An entropy bound for a polygonal well

(a) A particle in the plane has H = −∇² + N (ħ²/2m = 1), where N = max[−3x, x − y, 2x − y, 3x + 3y, 2y − x]. Enclose its lowest energy E₀.
(b) As in (a), with N = max[3x − y, 3x + 3y, 2y − x, −3x, 2x − y].

Bounds are rounded outwards (lower ones down, upper ones up). Percentage gaps come from the rounded numbers as printed.

(a) Cut the polygon N ≤ 1 into triangles from the origin. The polygon's sides are
  −3x = 1 from (−1/3, 1/3) to (−1/3, −4/3): area 5/18, |∇N|² = 9
  x − y = 1 from (−1/3, −4/3) to (0, −1): area 1/6, |∇N|² = 2
  2x − y = 1 from (0, −1) to (4/9, −1/9): area 2/9, |∇N|² = 5
  3x + 3y = 1 from (4/9, −1/9) to (−1/9, 4/9): area 5/54, |∇N|² = 18
  2y − x = 1 from (−1/9, 4/9) to (−1/3, 1/3): area 1/18, |∇N|² = 5
So its area is A = 5/18 + 1/6 + 2/9 + 5/54 + 1/18 = 22/27, and |∇N|² has the mean μ = (5/2 + 1/3 + 10/9 + 5/3 + 5/18)/(22/27) = 159/22.

The logarithmic Sobolev inequality and Gibbs's principle give βE₀ ≥ 2 + ln(πβ/Z) for every β > 0, where Z = ∫exp(−βN) = 2A/β². The best β makes the right side 3. The logarithmic Sobolev bound is E₀ ≥ 3(π/(2eA))^(1/3) = 3(27π/(44e))^(1/3) > 2.67.

The state exp(−aN²/2) has the energy μa + √(π/(4a)). The best width of the trial state gives E₀ ≤ 3(πμ/16)^(1/3) = 3(159π/352)^(1/3) < 3.38.

So 2.67 ≤ E₀ ≤ 3.38, a gap of 21% of the upper bound. A grid gives about 2.92 (uncertified).

(b) The polygon's sides are
  3x − y = 1 from (0, −1) to (1/3, 0): area 1/6, |∇N|² = 10
  3x + 3y = 1 from (1/3, 0) to (−1/9, 4/9): area 2/27, |∇N|² = 18
  2y − x = 1 from (−1/9, 4/9) to (−1/3, 1/3): area 1/18, |∇N|² = 5
  −3x = 1 from (−1/3, 1/3) to (−1/3, −5/3): area 1/3, |∇N|² = 9
  2x − y = 1 from (−1/3, −5/3) to (0, −1): area 1/6, |∇N|² = 5
So its area is A = 1/6 + 2/27 + 1/18 + 1/3 + 1/6 = 43/54, and |∇N|² has the mean μ = (5/3 + 4/3 + 5/18 + 3 + 5/6)/(43/54) = 384/43.

The logarithmic Sobolev bound is E₀ ≥ 3(π/(2eA))^(1/3) = 3(27π/(43e))^(1/3) > 2.69.

The best width of the trial state gives E₀ ≤ 3(πμ/16)^(1/3) = 3(24π/43)^(1/3) < 3.62.

So 2.69 ≤ E₀ ≤ 3.62, a gap of 26% of the upper bound. A grid gives about 3.04 (uncertified).